Moment hierarchy for a Kitaev–Heisenberg-type model on the hyperhoneycomb lattice, K = (1, 1, 1, 1), J = 1

Spins 1/2 with Pauli matrices σ = (X, Y, Z) sit on the infinite hyperhoneycomb lattice (the three-coordinated net (10,3)-b). Its 3D cell has twelve sites (A1 to A4, B1 to B4, C1 to C4), and C4(0,0,1) is C4 shifted by (0,0,1) cells. Each cell's 18 bonds form four symmetry classes:
class 1, K₁ = 1: x-bonds A1–B1, A2–B2, A3–B3, A4–B4 (making dimers)
class 2, K₂ = 1: x-bonds C1–C4(0,0,1), C2–C3 (making dimers)
class 3, K₃ = 1: y-bonds A1–A2, A3–A4; z-bonds A1–A2(0,1,0), A3–A4(1,0,0) (making chains)
class 4, K₄ = 1: y-bonds B1–C1, B2–C2(1,0,0), B3–C3, B4–C4(0,1,0); z-bonds B1–C1(1,0,0), B2–C2, B3–C3(0,1,0), B4–C4 (making chains)
H = Σ K σᵞᵢσᵞⱼ + J Σ σᵢ·σⱼ counts each bond once, with J = 1. Here γ is the bond's own axis. Bound the ground-state energy per site, e.

Bounds and proved ranges are rounded outwards (lower ends down, upper ends up). Gaps and percentages come from the printed numbers.

Let k₁, k₂, k₃, k₄ be the means of ⟨σᵞσᵞ⟩ over each class and c₁, c₂, c₃, c₄ those of ⟨σ·σ⟩ over each class. Then e = (1/3)k₁ + (1/6)k₂ + (1/3)k₃ + (2/3)k₄ + (1/3)c₁ + (1/6)c₂ + (1/3)c₃ + (2/3)c₄. A symmetry that permutes the bonds' axes permutes X, Y and Z with them, by a rotation that includes time reversal if the permutation is odd. One bond is diagonal in Bell states, with levels −4, 0, 2, 2. Term by term, e ≥ −(3/2) × 4 = −6.0000.

Any state bounds e from above. These repeat a unit along the given cell vectors, perhaps with commuting or disjoint gates on top, so that interval arithmetic can evaluate them on the infinite lattice.
optimized unit | repeated by | e ≤
twelve unentangled spins | (1,0,0) (0,1,0) (0,0,1) | −2 + 10⁻⁶
twelve spins with 18 commuting gates exp(−iθSᶻSᶻ), one a bond, in local axes | (1,0,0) (0,1,0) (0,0,1) | −2.7462
two 12-site clusters | (1,1,0) (1,−1,0) (0,0,1) | −2.6340
two 12-site clusters joined by five 4-site and one 3-site gate | (1,1,0) (1,0,−1) (1,−1,0) | −2.8592

The matrix ⟨P†Q⟩ over any list of operators is positive semidefinite in every state. A ground state averaged over symmetries keeps its energy, so entries can be equated under translations and 8 point operations, and many vanish or coincide by spin symmetries and time reversal. Optimizing over the remaining entries, or moments, is a semidefinite program, whose dual certificate is verified in interval arithmetic. Lists are centred on A1, B1 and C1, with 1 included, and reach is the sum of an operator's sites' distances from the centre, in bonds. For example, with A1, B1, A2, A2(0,1,0) as sites 0 to 3, the matrix's real part includes
P \ Q | X₀ | X₁ | X₂ | iZ₀Y₂ | iZ₀Y₃
X₀ | 1 | k₁ | ⟨X₀X₂⟩ | k₃ | ⟨Y₀Y₃⟩
X₁ | k₁ | 1 | ⟨X₁X₂⟩ | 0 | 0
X₂ | ⟨X₀X₂⟩ | ⟨X₁X₂⟩ | 1 | −⟨Y₀Y₃⟩ | 0
iZ₀Y₂ | k₃ | 0 | −⟨Y₀Y₃⟩ | 1 | ⟨Y₂Y₃⟩
iZ₀Y₃ | ⟨Y₀Y₃⟩ | 0 | 0 | ⟨Y₂Y₃⟩ | 1

rung | operators added (how many at each centre) | moments | e ≥ | relative gap to −2.8592 | seconds
1 | X, Y, Z to reach 1 (12+12+12); H's own bond strings to reach 1 (9+9+9) | 25 | −3.4642 | 21% | <0.1
2 | X, Y, Z to reach 2 (30+30+30); H's own bond strings to reach 3 (27+27+27) | 372 | −3.4642 | 21% | <0.1
3 | other Pauli strings on bonds to reach 1 (18+18+18) | 372 | −3.3386 | 17% | 0.1
4 | products of spins two steps apart to reach 2 (81+81+81) | 1117 | −3.2328 | 13% | 0.5
5 | three-spin products to reach 2 (81+81+81) | 1117 | −3.2233 | 13% | 0.6
6 | X, Y, Z to reach 3 (66+66+66); other Pauli strings on bonds to reach 5 (126+126+126); three-spin products to reach 3 (243+243+243) | 6337 | −3.0691 | 7.3% | 40
Three-spin products live on connected triples.

Starting from rung 5's −3.2233, each group of operators is either dropped or extended by one shell, and the extensions' gains were used to choose rung 6:
operators | e ≥ if dropped | next reach (how many) | moments | e ≥ if extended
X, Y, Z | −3.2233 | 3 (66+66+66) | 2162 | −3.1586
H's own bond strings | −3.2303 | 5 (63+63+63) | 2869 | −3.1769
other Pauli strings on bonds | −3.2233 | 3 (54+54+54) | 1879 | −3.1376
products of spins two steps apart | −3.3334 | not run | – | –
three-spin products | −3.2328 | 3 (243+243+243) | 1879 | −3.0885
Dropping products of spins two steps apart costs most, 0.1101 or 30% of that rung's gap. Of the extensions that were run, that of three-spin products gains most, 0.1348 or 37% of that rung's gap. Adding other Pauli strings on bonds gained 0.1256 at first, but none of that is lost by dropping them now.

Rung 6 raises the −6.0000 found by hand to −3.0691, with a separate certificate that isn't printed. So −3.0691 ≤ e ≤ −2.8592, which is 0.8592 to 1.0691 below the unentangled state's −2. Minimizing and maximizing a mean under rung 5 and e ≤ −2.8592 bounds it too.
symmetry-averaged mean | rung 6, uncertified | best trial state | proved range
k₁ | −0.520 | −0.385 | −0.931 to 0.083
k₂ | −0.520 | −0.383 | −0.952 to 0.374
k₃ | −0.521 | −0.533 | not run
k₄ | −0.520 | −0.531 | not run
c₁ | −1.526 | −1.463 | not run
c₂ | −1.526 | −1.467 | not run
c₃ | −1.526 | −1.409 | not run
c₄ | −1.526 | −1.400 | −1.915 to −0.704

At other values of J, rung 5 and a state with commuting gates, its repeating unit and angles chosen afresh for each row, give these bounds, beside some of the rung's uncertified means:
J | e ≥ | e ≤ | relative gap | c₁ | c₂ | c₃ | c₄
0.25 | −1.4340 | −1.2235 | 17% | −1.57 | −1.57 | −1.57 | −1.57
0.5 | −2.0271 | −1.7382 | 17% | −1.59 | −1.59 | −1.59 | −1.59
0.75 | −2.6243 | −2.2553 | 16% | −1.60 | −1.60 | −1.60 | −1.60
1.25 | −3.8232 | −3.2916 | 16% | −1.60 | −1.60 | −1.60 | −1.60
1.5 | −4.4237 | −3.8102 | 16% | −1.60 | −1.60 | −1.60 | −1.60
2 | −5.6255 | −4.8477 | 16% | −1.60 | −1.60 | −1.60 | −1.60